The spinless Salpeter equation for a particle of mass 2 in a potential that changes its power

In the continuum in three dimensions (ħ = c = 1), H = √(p² + 4) + V(r), with V = 30r arctan(r). Bound the lowest level E for ℓ = 0, 1 and 3. Gaps are relative to the kinetic energy, without the rest mass.

Bounds are rounded outwards (lower ones down, upper ones up). Gaps and other percentages come from the printed numbers.

Two local substitutes for the root give lower bounds. One is Herbst's inequality, which in the sector ℓ is |p| ≥ C/r with C = 2Γ(ℓ/2 + 1)²/Γ(ℓ/2 + ½)². It's applied after √(p² + 4) ≥ s|p| + 2√(1 − s²) for any s in [0, 1]. The other uses that the square root is operator monotone: for any φ(r), 4 + p² ≥ M = 4 + φ′ + (2ℓ + 2)φ/r − φ², so H ≥ V + √M if M ≥ 0. From above, the root lies below each tangent (4 + p² + μ²)/(2μ), which gives a Schrödinger operator, and Ritz's method can take it exactly in momentum space. All bounds are proved in interval arithmetic. Brackets show the gap to the best bound on the other side.

For ℓ = 0, where the kinetic energy is about 3.31 (uncertified):
- With C = 2/π and s = 0.84, V + 0.84C/r ≥ 3.85, with its minimum at r ≈ 0.21, and the mass adds about 1.085, so E ≥ 4.93 (82%).
- φ = 3.5r/(0.25 + r²) gives M = 4 + 10.5/(0.25 + r²) − 19.25r²/(0.25 + r²)² and E ≥ 6.72 (28%), tightest at r ≈ 0.15.
- φ = 6r/(0.25 + r²) − 8r e^(−r) gives M = 4 + 18/(0.25 + r²) − 24e^(−r) + 8r e^(−r) − 48r²/(0.25 + r²)² + 96r²e^(−r)/(0.25 + r²) − 64r²e^(−2r) and E ≥ 6.96 (20%), tightest at r ≈ 0.26.
- The best φ solves a Klein–Gordon problem: a validated node count shows 4 + p² ≥ max(7.25 − V, 0)², so E ≥ 7.25 (12%).
- The nonrelativistic tangent μ = 2 adds 2 to the level of p²/4 + V, at most 7.933, so E ≤ 9.94 (81%).
- The tangent μ = 5.5 adds about 3.114 to the level of p²/11 + V, at most 4.848, so E ≤ 7.97 (22%).
- The radial function e^(−5.9r) has ⟨V⟩ ≈ 2.432 and ⟨p²⟩ = 34.81, so Jensen's inequality would put its kinetic term below 6.230. Its momentum density, ∝ p²/(p² + 34.81)⁴, gives about 5.500, so E ≤ 7.94 (21%).
- Polynomials of 4, 6 and 8 terms times e^(−12r) give E ≤ 7.6340, 7.6324 and 7.6323 (1.8 s).
So 7.25 ≤ E ≤ 7.6323, a gap of 12%. The last Ritz step gained under 0.1% of that.

For ℓ = 1, where the kinetic energy is about 5.15 (uncertified):
- With C = π/2 and s = 0.94, V + 0.94C/r ≥ 7.543, with its minimum at r ≈ 0.30, and the mass adds about 0.682, so E ≥ 8.22 (46%).
- φ = 5.3r/(0.25 + r²) gives M = 4 + 26.5/(0.25 + r²) − 38.69r²/(0.25 + r²)² and E ≥ 9.81 (15%), tightest at r ≈ 0.28.
- φ = 7.5r/(0.25 + r²) − 2r/√(0.04 + r²) gives M = 4 − 10/√(0.04 + r²) − 4r²/(0.04 + r²) + 37.5/(0.25 + r²) + 2r²/(0.04 + r²)^(3/2) + 30r²/((0.25 + r²)√(0.04 + r²)) − 71.25r²/(0.25 + r²)² and E ≥ 9.98 (12%), tightest at r ≈ 0.31.
- The best φ gives E ≥ 10.34 (4.7%).
- The nonrelativistic tangent μ = 2 adds 2 to the level of p²/4 + V, at most 13.046, so E ≤ 15.05 (91%).
- The tangent μ = 7.3 adds about 3.924 to the level of p²/14.6 + V, at most 6.981, so E ≤ 10.91 (11%).
- The radial function r e^(−7.7r) has ⟨V⟩ ≈ 3.547 and ⟨p²⟩ = 59.29, so Jensen's inequality would put its kinetic term below 7.956. Its momentum density, ∝ p⁴/(p² + 59.29)⁶, gives about 7.307, so E ≤ 10.86 (10%).
- Polynomials of 4, 6 and 8 terms times r e^(−15r) give E ≤ 10.5819, 10.5817 and 10.5813 (1.4 s).
So 10.34 ≤ E ≤ 10.5813, a gap of 4.7%. The last Ritz step gained 0.17% of that.

For ℓ = 3, where the kinetic energy is about 8.27 (uncertified):
- With C = 9π/8 and s = 0.98, V + 0.98C/r ≥ 13.225, with its minimum at r ≈ 0.40, and the mass adds about 0.398, so E ≥ 13.62 (23%).
- φ = 9r/(0.25 + r²) gives M = 4 + 81/(0.25 + r²) − 99r²/(0.25 + r²)² and E ≥ 14.90 (7.8%), tightest at r ≈ 0.42.
- φ = 9.8r/(0.25 + r²) − 0.54r/(0.04 + r²) gives M = 4 − 4.86/(0.04 + r²) + 88.2/(0.25 + r²) + 0.7884r²/(0.04 + r²)² + 10.584r²/((0.04 + r²)(0.25 + r²)) − 115.64r²/(0.25 + r²)² and E ≥ 14.97 (6.9%), tightest at r ≈ 0.41.
- The best φ gives E ≥ 15.444 (1.2%).
- The nonrelativistic tangent μ = 2 adds 2 to the level of p²/4 + V, at most 22.8904, so E ≤ 24.891 (114%).
- The tangent μ = 10.4 adds about 5.3923 to the level of p²/20.8 + V, at most 10.4407, so E ≤ 15.833 (4.7%).
- The radial function r³ e^(−11r) has ⟨V⟩ ≈ 5.1578 and ⟨p²⟩ = 121, so Jensen's inequality would put its kinetic term below 11.1804. Its momentum density, ∝ p⁸/(p² + 121)¹⁰, gives about 10.6184, so E ≤ 15.777 (4.0%).
- Polynomials of 4, 6 and 8 terms times r³ e^(−20r) give E ≤ 15.55608, 15.54334 and 15.54310 (2.1 s).
So 15.444 ≤ E ≤ 15.54310, a gap of 1.2%. The last Ritz step gained 0.24% of that.

The step from ℓ = 0 to ℓ = 1 is therefore between 2.70 and 3.34.